Handy–Bessis bounds for the asymmetric double well 0.25x⁶ − x⁵ + 2x² + 3x

A particle on the whole line has H = ½p² + V, with V = 0.25x⁶ − x⁵ + 2x² + 3x and ħ = m = 1. V has a local minimum of −37.1 at x ≈ 3.24; a local minimum of −0.992 at x ≈ −0.582; a local maximum of 4.78 at x ≈ 1.27. Bound the lowest level, E₀.

Bounds, including derived ones, are rounded outwards (lower ones down, upper ones up). Widths come from the printed numbers.

The lowest state has no node, so μₜ = ∫xᵗψ dx are the moments of a positive measure. For a test function h, (H − E)h = R with
  R = −0.5h″ + (0.25x⁶ − x⁵ + 2x² + 3x − E)h.
At E = E₀, ∫Rψ dx = 0. Taking h = xᵗ gives
  0.25μₜ₊₆ − μₜ₊₅ + 2μₜ₊₂ + 3μₜ₊₁ − Eμₜ − 0.5t(t − 1)μₜ₋₂ = 0
With μ₀ = 1, in terms of E, μ₁, μ₂, μ₃, μ₄ and μ₅,
  μ₆ = 4E − 12μ₁ − 8μ₂ + 4μ₅
  μ₇ = 16E − 48μ₁ + 4Eμ₁ − 44μ₂ − 8μ₃ + 16μ₅
  μ₈ = 4 + 64E − 192μ₁ + 16Eμ₁ − 176μ₂ + 4Eμ₂ − 44μ₃ − 8μ₄ + 64μ₅
  μ₉ = 16 + 256E − 756μ₁ + 64Eμ₁ − 704μ₂ + 16Eμ₂ − 176μ₃ + 4Eμ₃ − 44μ₄ + 248μ₅

Their Hankel matrix must be positive. For instance,
  μ₄μ₆ − μ₅² = 4Eμ₄ − 12μ₁μ₄ − 8μ₂μ₄ + 4μ₄μ₅ − μ₅² ≥ 0
Where that fails, some h has R > 0, which the integral above forbids at E₀. At E = −35,
  h = x⁴ − 13x³ + 62x² − 128.4x + 97.75
  h″ = 12x² − 78x + 124
  R = 0.25x¹⁰ − 4.25x⁹ + 28.5x⁸ − 94.1x⁷ + 154.8375x⁶ − 120.75x⁵ + 120x⁴ − 525.8x³ + 1974.3x² − 4161.75x + 3359.25
R is positive, with minimum 0.044 at x ≈ 3.23. As h > 0 too, the local energy E + R/h exceeds E, and E₀ > −35 (Barta).
At E = −26,
  h = x⁶ − 19x⁵ + 148.6x⁴ − 612.1x³ + 1400.5x² − 1688.54x + 839.02
  h″ = 30x⁴ − 380x³ + 1783.2x² − 3672.6x + 2801
  R = 0.25x¹² − 5.75x¹¹ + 56.15x¹⁰ − 301.625x⁹ + 964.225x⁸ − 1857.635x⁷ + 2164.495x⁶ − 2111.42x⁵ + 4813.3x⁴ − 14900.18x³ + 32133.82x² − 39548.68x + 20414.02
R is positive, with minimum 0.0073 at x ≈ 2.82. Here h changes sign at x ≈ 2.68 and 3.76. Kept only where h < 0, so that hR < 0, the test function is a trial state of energy below E, so E₀ < −26.
The table has the best bounds found as more moments are used, each with an exactly checked h. Diagonalization guides the search for E. The interval's width is relative to the first excitation energy, E₁ − E₀ ≈ 11.2.

moments up to | matrix size | E₀ | width | seconds
x⁶ | 4 | ≥ −37.2 | — | 0.02
x⁸ | 5 | ≥ −37.2 | — | 0.03
x¹⁰ | 6 | ≥ −33.6 | — | 0.04
x¹² | 7 | [−33.3, −27.2] | 0.54 | 0.05
x¹⁴ | 8 | [−32.2, −29.6] | 0.23 | 0.05
x¹⁶ | 9 | [−31.54, −30.3] | 0.11 | 0.06
x²⁰ | 11 | [−31.28, −31.01] | 0.024 | 0.1
x²⁴ | 13 | [−31.216, −31.151] | 0.0058 | 0.1
x²⁸ | 15 | [−31.178, −31.160] | 0.0016 | 0.2
x³² | 17 | [−31.1744, −31.1697] | 4.2×10⁻⁴ | 0.3
x⁴⁰ | 21 | [−31.17185, −31.17154] | 2.8×10⁻⁵ | 0.6

Any positive factor may multiply both the measure and the test function, which changes the recursion. With moments up to x²⁰, and factors scaled to the diagonalized state's size:

factor | E₀ | width
exp(−0.01x²) | [−31.28, −31.01] | 0.024
exp(−0.03x²) | [−31.30, −31.02] | 0.025
exp(−0.06x²) | [−31.32, −31.04] | 0.025
exp(−0.0005x⁴) | [−31.28, −31.02] | 0.023
exp(−0.001x⁴) | [−31.28, −31.03] | 0.022
exp(−0.003x⁴) | [−31.30, −31.06] | 0.021

With the factor exp(−0.003x⁴),
  R = −0.5h″ + 0.012x³h′ + (0.249928x⁶ − x⁵ + 2.018x² + 3x − E)h
  0.249928μₜ₊₆ − μₜ₊₅ + 0.002(6t + 1009)μₜ₊₂ + 3μₜ₊₁ − Eμₜ − 0.5t(t − 1)μₜ₋₂ = 0
At E = −33.5,
  h = x⁶ − 10x⁵ + 30x⁴ − 20x³ + 40x² − 344x + 486.1
  h′ = 6x⁵ − 50x⁴ + 120x³ − 60x² + 80x − 344
  h″ = 30x⁴ − 200x³ + 360x² − 120x + 80
  R = 0.249928x¹² − 3.49928x¹¹ + 17.49784x¹⁰ − 34.99856x⁹ + 32.08712x⁸ − 143.755232x⁷ + 530.9700008x⁶ − 772.18x⁵ + 1011.68x⁴ − 1148.32x³ + 1108.9498x² − 10005.7x + 16244.35
R is positive, with minimum 0.18 at x ≈ 3.25. Also h > 0, so E₀ > −33.5.
At E = −30,
  h = x⁸ − 22x⁷ + 208.8x⁶ − 1116.4x⁵ + 3678.2x⁴ − 7649.8x³ + 9816.04x² − 7116.264x + 2237.595
  h′ = 8x⁷ − 154x⁶ + 1252.8x⁵ − 5582x⁴ + 14712.8x³ − 22949.4x² + 19632.08x − 7116.264
  h″ = 56x⁶ − 924x⁵ + 6264x⁴ − 22328x³ + 44138.4x² − 45898.8x + 19632.08
  R = 0.249928x¹⁴ − 6.498416x¹³ + 74.1849664x¹² − 487.8196192x¹¹ + 2037.7991696x¹⁰ − 5633.3432144x⁹ + 10503.49524512x⁸ − 13948.072828992x⁷ + 18161.46284316x⁶ − 39945.6842x⁵ + 104308.95368x⁴ − 203327.89592x³ + 255578.67471x² − 183825.735x + 57311.81
R is positive, with minimum 0.0028 at x ≈ 2.95. Here h changes sign at x ≈ 2.56 and 3.72, so E₀ < −30.

moments up to | E₀ with this factor | width | seconds
x⁶ | ≥ −37.1 | — | 0.02
x⁸ | [−36.9, 112.8] | 13 | 0.06
x¹⁰ | [−33.8, 4.9] | 3.5 | 0.05
x¹² | [−32.9, −26.3] | 0.59 | 0.05
x¹⁴ | [−32.3, −30.1] | 0.20 | 0.06
x¹⁶ | [−31.46, −30.3] | 0.10 | 0.07
x²⁰ | [−31.30, −31.06] | 0.021 | 0.1
x²⁴ | [−31.205, −31.151] | 0.0048 | 0.2
x²⁸ | [−31.1761, −31.162] | 0.0013 | 0.2
x³² | [−31.1743, −31.1706] | 3.3×10⁻⁴ | 0.4
x⁴⁰ | [−31.17186, −31.17164] | 2.0×10⁻⁵ | 0.7

Together, these bounds put E₀ in [−31.17185, −31.17164]. E₀ is concave in the coefficient of x⁵ in V, with slope ⟨x⁵⟩. The same method gives E₀ ≥ −32.19852 at −1.003 and E₀ ≥ −30.16338 at −0.997. The chords to E₀ ≤ −31.17164 at −1 put ⟨x⁵⟩ in [336.0, 342.3], and diagonalization gives 339.2.

Let E* be the lowest level for V = 0.25x⁶ − 0.5x⁵ + 2x² + 3x. With test functions exp(−0.003x⁴) h,
  R = −0.5h″ + 0.012x³h′ + (0.249928x⁶ − 0.5x⁵ + 2.018x² + 3x − E)h
  0.249928μₜ₊₆ − 0.5μₜ₊₅ + 0.002(6t + 1009)μₜ₊₂ + 3μₜ₊₁ − Eμₜ − 0.5t(t − 1)μₜ₋₂ = 0
  μ₆ = (125000E − 375000μ₁ − 252250μ₂ + 62500μ₅)/31241
  μ₇ = (7812500000E − 23437500000μ₁ + 3905125000Eμ₁ − 27481000000μ₂ − 7927403750μ₃ + 3906250000μ₅)/976000081
At E = −0.3,
  h = x⁴ + 2x³ − 2x² − 2.4x + 4
  h′ = 4x³ + 6x² − 4x − 2.4
  h″ = 12x² + 12x − 4
  R = 0.249928x¹⁰ − 0.000144x⁹ − 1.499856x⁸ + 0.4001728x⁷ + 4.265712x⁶ + 5.108x⁵ + 2.216x⁴ − 10.272x³ − 5.728x² + 5.28x + 3.2
R is positive, with minimum 0.23 at x ≈ −0.635. Also h > 0, so E* > −0.3.
At E = 1.3,
  h = x⁶ + 3x⁵ − 3x⁴ − 10x³ + 10x² + 13x − 9
  h′ = 6x⁵ + 15x⁴ − 12x³ − 30x² + 20x + 13
  h″ = 30x⁴ + 60x³ − 36x² − 60x + 20
  R = 0.249928x¹² + 0.249784x¹¹ − 2.249784x¹⁰ − 0.99928x⁹ + 9.58928x⁸ + 7.483064x⁷ − 7.247352x⁶ − 28.94x⁵ − 20.68x⁴ + 39.39x³ + 25.838x² − 13.9x + 1.7
R is positive, with minimum 0.23 at x ≈ 0.197. Here h changes sign at x ≈ −1.42 and 0.591, so E* < 1.3.
Moments up to x⁴⁰ put E* in [0.3953715, 0.3953722], and E* − E₀ in [31.567011, 31.567223].